Ground-state phase diagram of the 3-state Potts model on the checkerboard lattice

The infinite checkerboard lattice consists of the integer points (x, y) with x + y odd, with metric R² = x² + y². Only symmetries that also keep the grid of points with x and y both even count. Each site has one of 3 colours s, and H = Σ J δ(sᵢ, sⱼ), counting each pair once, with couplings labelled by symmetry class.

class | R² | example | pairs per site
1 | 2 | (1,0) to (0,1) | 2
2 | 4 | (−1,0) to (1,0) | 1
5′ | 16 | (0,1) to (4,1) | 1

Bound the ground-state energy per site, E₀, for all real J₁, J₂ and J₅′.

With spatial averages P = ⟨δ(sᵢ, sⱼ)⟩, the energy per site is E = 2J₁P₁ + J₂P₂ + J₅′P₅′. An inequality that holds in every state of a small cluster can be averaged over all the cluster's symmetry images. That makes it a linear constraint on these moments in any configuration, periodic or not. Below, a, b, c, … are the values on a cluster's sites, in order, and brackets give the classes of their pairs.

On the right triangle a (−1,0), b (1,0), c (0,1) [ac, bc in class 1; ab in 2], weights 1, 1, −1 give ⟨Σ N²⟩ = 3 − 4P₁ + 2P₂ ≥ 1, or L₁ = 1 − 2P₁ + P₂ ≥ 0. Here N is the total weight of the sites of one colour, and 3 integers with a given sum have the least Σ N² when as equal as possible.
On the 4-site cluster a (4,1), b (3,0), c (1,0), d (0,1) [ab, cd in 1; bc in 2; da in 5′], one of a = b, b = c, c = d, d ≠ a must fail. Their failure rates obey 2(1 − P₁) + (1 − P₂) + (P₅′) ≥ 1, or L₂ = 2 − 2P₁ − P₂ + P₅′ ≥ 0.
On the square a (0,−1), b (−1,0), c (1,0), d (0,1) [ab, ac, bd, cd in 1; ad, bc in 2], unit weights give ⟨Σ N²⟩ = 4 + 8P₁ + 4P₂ ≥ 4+1+1, or L₃ = −1 + 4P₁ + 2P₂ ≥ 0.
On (1,0), (3,0), (0,1) [ac in 1; ab in 2; bc in a further class 4, with R² = 10], weights 1, −1, 1 give ⟨Σ N²⟩ = 3 + 2P₁ − 2P₂ − 2P₄ ≥ 1, or 1 + P₁ − P₂ − P₄ ≥ 0. On (1,0), (3,0), (0,3) [ab in 2; ac in 4; bc in a further class 6, with R² = 18], weights 1, −1, 1 give ⟨Σ N²⟩ = 3 − 2P₂ + 2P₄ − 2P₆ ≥ 1, or 1 − P₂ + P₄ − P₆ ≥ 0. On a (1,0), b (0,1), c (4,1), d (1,4) [ab in 1; ac, bd in 4; ad, bc in 5′; cd in 6], unit weights give ⟨Σ N²⟩ = 4 + 2P₁ + 4P₅′ + 4P₄ + 2P₆ ≥ 4+1+1, or −1 + P₁ + 2P₅′ + 2P₄ + P₆ ≥ 0. Adding these three with weights 3, 1 and 1 cancels P₄ and P₆ and leaves L₄ = 3 + 4P₁ − 4P₂ + 2P₅′ ≥ 0.
On a (−1,−2), b (1,−2), c (−2,−1), d (0,−1), e (2,−1), f (−1,0), g (1,0), k (−2,1), l (0,1), m (2,1), o (−1,2), p (1,2), with [ab] for δ(a, b), add these lines, whose means follow the arrows:
  2([ac] + [ad] + [bd] + [be] + [cf] + [eg] + [fk] + [gm] + [ko] + [lo] + [lp] + [mp]) → 24P₁
  −([ab] + [ck] + [em] + [op]) − 4([dl] + [fg]) → −12P₂
  2([ao] + [bp] + [ce] + [km]) → 8P₅′
  [ae] + [ak] + [bc] + [bm] + [co] + [ep] + [kp] + [mo] − ([al] + [bl] + [cg] + [do] + [dp] + [ef] + [fm] + [gk]) → 0, in class 4
Over 3¹² states the least sum is −8, so L₅ = 2 + 6P₁ − 3P₂ + 2P₅′ ≥ 0.
On the sites of L₅, add:
  12([ad] + [bd] + [cf] + [eg] + [fk] + [gm] + [lo] + [lp]) + 10([ac] + [be] + [ko] + [mp]) + 2([df] + [dg] + [fl] + [gl]) → 144P₁
  −([ab] + [ck] + [em] + [op]) − 14([dl] + [fg]) → −32P₂
  12([ao] + [bp] + [ce] + [km]) → 48P₅′
  3([ae] + [ak] + [bc] + [bm] + [co] + [ep] + [kp] + [mo]) − 3([al] + [bl] + [cg] + [do] + [dp] + [ef] + [fm] + [gk]) → 0, in class 4
Over 3¹² states the least sum is −16, so L₆ = 1 + 9P₁ − 2P₂ + 3P₅′ ≥ 0.
On the sites of L₅, add:
  2([ac] + [be] + [ko] + [mp]) + [ad] + [bd] + [cf] + [df] + [dg] + [eg] + [fk] + [fl] + [gl] + [gm] + [lo] + [lp] → 20P₁
  −([ab] + [ck] + [em] + [op]) → −4P₂
  [ao] + [bp] + [ce] + [km] → 4P₅′
Over 3¹² states the least sum is −2, so L₇ = 1 + 10P₁ − 2P₂ + 2P₅′ ≥ 0.
On a cluster of 12 sites, optimized weights (not listed), checked on all 3¹² states, give L₈ = 7 + 26P₁ − 11P₂ + 10P₅′ ≥ 0.
On the sites of L₅, add:
  9([ad] + [bd] + [cf] + [eg] + [fk] + [gm] + [lo] + [lp]) + 6([ac] + [be] + [ko] + [mp]) + [df] + [dg] + [fl] + [gl] → 100P₁
  −13([dl] + [fg]) → −26P₂
  9([ao] + [bp] + [ce] + [km]) → 36P₅′
  3([ae] + [ak] + [bc] + [bm] + [co] + [ep] + [kp] + [mo]) − 3([al] + [bl] + [cg] + [do] + [dp] + [ef] + [fm] + [gk]) → 0, in class 4
Over 3¹² states the least sum is −14, so L₉ = 7 + 50P₁ − 13P₂ + 18P₅′ ≥ 0.

These, with the obvious P₁ ≥ 0, P₂ ≥ 0, 1 − P₂ ≥ 0, P₅′ ≥ 0 and 1 − P₅′ ≥ 0, enclose a polytope with 16 vertices. As E is linear, its least value at a vertex bounds E₀ from below.

vertex | k with Lₖ = 0 | P₁ | P₂ | P₅′ | E
I | 1, 2 | 1 | 1 | 1 | 2J₁ + J₂ + J₅′
II | – | 0 | 1 | 1 | J₂ + J₅′
III | 1 | 1/2 | 0 | 1 | J₁ + J₅′
IV | 3 | 1/4 | 0 | 1 | (J₁ + 2J₅′)/2
V | 3 | 0 | 1/2 | 1 | (J₂ + 2J₅′)/2
VI | 1 | 1/2 | 0 | 0 | J₁
VII | 3 | 1/4 | 0 | 0 | J₁/2
VIII | 1, 2 | 3/4 | 1/2 | 0 | (3J₁ + J₂)/2
IX | 4, 5, 7 | 0 | 1 | 1/2 | (2J₂ + J₅′)/2
X | 3, 6, 7 | 0 | 1/2 | 0 | J₂/2
XI | 2 | 1/2 | 1 | 0 | J₁ + J₂
XII | 4 | 1/4 | 1 | 0 | (J₁ + 2J₂)/2
XIII | 5, 6, 7, 8, 9 | 1/20 | 4/5 | 1/20 | (2J₁ + 16J₂ + J₅′)/20
XIV | 4, 5, 8 | 1/12 | 5/6 | 0 | (J₁ + 5J₂)/6
XV | 8, 9 | 7/106 | 42/53 | 0 | (7J₁ + 42J₂)/53
XVI | 6, 9 | 1/17 | 13/17 | 0 | (2J₁ + 13J₂)/17

Periodic structures realize these:
I: colour 1 everywhere.
II: colour 1 where x ≡ 0 mod 2; otherwise colour 2 (2-site cell).
III: colour 1 where x − y ≡ 1 mod 4; otherwise colour 2 (4-site √2×√2 cell).
IV: colour 1 at (1,2); colour 2 at (0,1); otherwise colour 3, with periods (2,2), (2,−2) (4-site √2×√2 cell).
V: colour 1 at (1,0); colour 2 at (1,2); otherwise colour 3, with periods (2,2), (2,−2) (4-site √2×√2 cell).
VI: colour 1 where x − y ≡ 0 mod 3; colour 2 for 2; otherwise colour 3 (6-site cell).
VII: colour 1 where 2x + y ≡ 0, 5 mod 6; colour 2 for 3, 4; otherwise colour 3 (6-site cell).
VIII: colour 1 where x − y ≡ 1, 3 mod 8; otherwise colour 2 (8-site cell).
IX: colour 1 where y ≡ 0, 2 mod 8; colour 2 for 4, 6; otherwise colour 3 (8-site cell).
X: colour 1 where 5x + y ≡ 1, 3 mod 12; colour 2 for 9, 11; otherwise colour 3 (12-site cell).
XI: colour 1 at (−1,−2), (1,−2), (3,−2), (5,−2), (−2,−1), (0,−1), (−1,0), (1,0), (3,0), (5,0), (−2,1), (0,1), (−2,3), (0,3), (−2,5), (0,5); otherwise colour 2, with periods (8,0), (0,8) (32-site 4×4 cell).
XII: colour 1 at (−1,−2), (1,−2), (3,−2), (5,−2), (−1,0), (1,0), (3,0), (5,0); colour 2 at (−2,−1), (0,−1), (−2,1), (0,1), (−2,3), (0,3), (−1,4), (1,4), (3,4), (5,4), (−2,5), (0,5); otherwise colour 3, with periods (8,0), (0,8) (32-site 4×4 cell).
XIII: colour 1 where 4x − y ≡ 0, 1, 2, 8, 10, 16, 18, 23, 25, 27, 29, 31, 33, 35, 37, 39, 44, 46, 52, 54 mod 60; colour 2 for 3, 5, 7, 9, 11, 13, 15, 17, 19, 24, 26, 32, 34, 40, 41, 42, 48, 50, 56, 58; otherwise colour 3 (60-site cell).

No structure was found for XIV, XV or XVI, so the bounds do not meet everywhere. At J₁ = 2, J₂ = −1, J₅′ = 2, for example, XVI and X give −9/17 ≤ E₀ ≤ −1/2, a gap of 0.53% of the range of the realized vertices' energies, −1/2 to 5. A realized vertex is a ground state wherever no adjacent vertex (in brackets) is lower, for example:
VII: J₅′ ≥ 0 (IV), J₁ ≥ 0 (VI), J₂ ≥ J₁ (X).
VIII: J₁ + J₂ + 2J₅′ ≥ 0 (I), J₁ + J₂ ≤ 0 (VI), J₂ ≥ J₁ (XI).
IX: J₅′ ≥ 0 (II), J₂ + J₅′ ≤ 0 (X), J₁ ≥ J₅′ (XII), 2J₁ ≥ 4J₂ + 9J₅′ (XIII), J₁ ≥ J₂ + 3J₅′ (XIV).
X: J₅′ ≥ 0 (V), J₁ ≥ J₂ (VII), J₂ + J₅′ ≥ 0 (IX), 2J₁ + 6J₂ + J₅′ ≥ 0 (XIII), 4J₁ + 9J₂ ≥ 0 (XVI).
XI: J₁ + J₅′ ≥ 0 (I), J₁ ≥ J₂ (VIII), J₁ ≤ 0 (XII).
XII: J₅′ ≥ J₁ (IX), J₁ ≥ 0 (XI), 2J₁ + J₂ ≤ 0 (XIV).
XIII: 4J₂ + 9J₅′ ≥ 2J₁ (IX), 2J₁ + 6J₂ + J₅′ ≤ 0 (X), 4J₁ + 2J₂ ≥ 3J₅′ (XIV), 34J₁ ≥ 8J₂ + 53J₅′ (XV), 6J₁ ≥ 12J₂ + 17J₅′ (XVI).

The last table starts from the box in which each moment has its own range, and admits the Lₖ by cluster size. It counts the region's vertices and those that a structure realizes. The searches whose results were kept took 3 s.

inequalities | vertices | realized | relative volume
none | 8 | 2 | 1.56
up to 3 sites | 8 | 4 | 1.17
up to 4 sites | 13 | 12 | 1.002
up to 12 sites | 16 | 13 | 1.000